Bounds on the pair-binding energy of a 3×3 torus in the attractive Hubbard model

The nine sites have one orbital each, and the 18 bonds are 1–2–3, 4–5–6, 7–8–9, 1–3, 1–4, 1–7, 2–5, 2–8, 3–6, 3–9, 4–6, 4–7, 5–8, 6–9 and 7–9. The Hamiltonian is H = −t Σ hᵢⱼ + U Σ nᵢ↑nᵢ↓, where hᵢⱼ = Σσ (c†ᵢσ cⱼσ + h.c.) hops along a bond. Here t = −1 and U = −3, so energies are in units of |t|.

E(N) is the lowest energy of this finite lattice model with N electrons and any spin. We bound Δ = E(10) + E(8) − 2E(9).

Bounds are rounded outwards (lower ones down, upper ones up, after a tiny safety margin that can shift even round values). Differences and percentages come from the printed numbers.

The one-electron levels are −2 (four times), 1 (four times) and 4, so nine free electrons leave an open shell, with one in the four orbitals at 1.

energy | N = 8 | N = 9 | N = 10 | second difference
free electrons | −16.000 | −15.000 | −14.000 | 0.000
least interaction energy | −12 | −12 | −15 | −3
best determinant found (upper bounds) | −21.333 | −21.803 | −23.126 | −0.853
Lanczos vector (upper bounds) | −22.212 | −22.598 | −24.243 | −1.259

The Lanczos vectors have spins 0, 1/2 and 0. To prove Δ < 0, a lower bound on E(9) must exceed the mean of its neighbours' upper bounds, −23.2275. For each N we minimize ⟨H⟩ over moments for which ⟨A†B⟩ is a positive semidefinite matrix and ⟨A†(Σnᵢ − N)⟩ = 0, averaging over the 72 permutations of the sites that preserve H, and verify the dual solution in interval arithmetic. For N = 9 every multiplet has a member with total Sᶻ = ½, so that is fixed too. Rung 0 draws A and B from 1, cᵢσ, nᵢ, nᵢ↑nᵢ↓, cᵢ↑cᵢ↓ and the spins Sᵢ, and each later rung adds a family, all together with adjoints, spin-rotated images and i ↔ j.

rung | added | most moments | seconds | E(8) ≥ | E(9) ≥ | E(10) ≥ | Δ ≥ | Δ ≤
0 | – | 23 | 0.1 | −28.001 | −27.001 | −29.001 | −11.806 | 7.547
1 | nᵢ↓cᵢ↑ on the 9 sites | 31 | 0.1 | −22.759 | −23.731 | −25.368 | −2.931 | 1.007
2 | c†ⱼ↓cᵢ↑cᵢ↓ on the 18 bonds | 73 | 0.2 | −22.697 | −23.643 | −25.322 | −2.823 | 0.831
3 | nᵢcⱼ↑ on the 18 bonds | 131 | 0.5 | −22.400 | −23.053 | −24.548 | −1.752 | −0.349
4 | c†c and cc on all 36 pairs (the D, Q and G conditions) | 205 | 1.4 | −22.332 | −22.885 | −24.411 | −1.547 | −0.685
5 | c†ₖ↓cᵢ↑cᵢ↓ on the 18 pairs i, k two bonds apart | 268 | 1.9 | −22.277 | −22.802 | −24.395 | −1.476 | −0.851
6 | nᵢcₖ↑ on the 18 pairs i, k two bonds apart | 303 | 2.7 | −22.261 | −22.778 | −24.369 | −1.434 | −0.899
7 | Sᶻᵢcⱼ↑ + S⁻ᵢcⱼ↓ on the 18 bonds | 415 | 4.7 | −22.249 | −22.754 | −24.336 | −1.389 | −0.947

Rung 3 is the first to prove Δ < 0, so no chemical potential makes N = 9 the ground state. Moving one electron between two separate copies that hold 9 each lowers their total energy by 0.947 to 1.389. Rung 6 shows that the determinants' −0.853 is too high. The last brackets on the three energies are 0.037, 0.156 and 0.093 wide, which makes that on Δ 0.442 wide, or 35% of the trial states' |Δ|.

Rung 7 gives these bounds when it is told less about the sector. With only the mean number fixed, it admits an equal mixture of 8 and 10 electrons, so no list of operators could prove Δ < 0.

rung 7 with | E(8) ≥ | E(9) ≥ | E(10) ≥ | Δ ≥ | Δ ≤
no condition on Sᶻ | −22.249 | −23.328 | −24.336 | −1.389 | 0.201
only ⟨Σnᵢ⟩ = N | −22.249 | −23.332 | −24.336 | −1.389 | 0.209

These are some of the last rung's uncertified moments, with the symmetry-averaged trial states' in brackets.

moment | N = 8 | N = 9 | N = 10
⟨n₁⟩ | 0.889 (0.889) | 1.000 (1.000) | 1.111 (1.111)
Σ⟨nᵢ↑nᵢ↓⟩ | 2.419 (2.384) | 2.962 (2.835) | 3.775 (3.714)

Around other electron numbers, rung 7 gives:

N | E(N) ≥ | E(N) ≤ | Δ ≥ | trial Δ | Δ ≤
5 | −13.440 | −13.323 | – | – | –
6 | −16.817 | −16.775 | 1.115 | 1.360 | 1.444
7 | −18.995 | −18.867 | −1.332 | −1.253 | −0.997
8 | −22.249 | −22.212 | 2.675 | 2.959 | 3.033
9 | −22.754 | −22.598 | −1.389 | −1.259 | −0.947
10 | −24.336 | −24.243 | 1.006 | 1.384 | 1.570
11 | −24.726 | −24.504 | −1.536 | −1.374 | −0.930
12 | −26.208 | −26.139 | 1.122 | 1.493 | 1.631
13 | −26.430 | −26.281 | – | – | –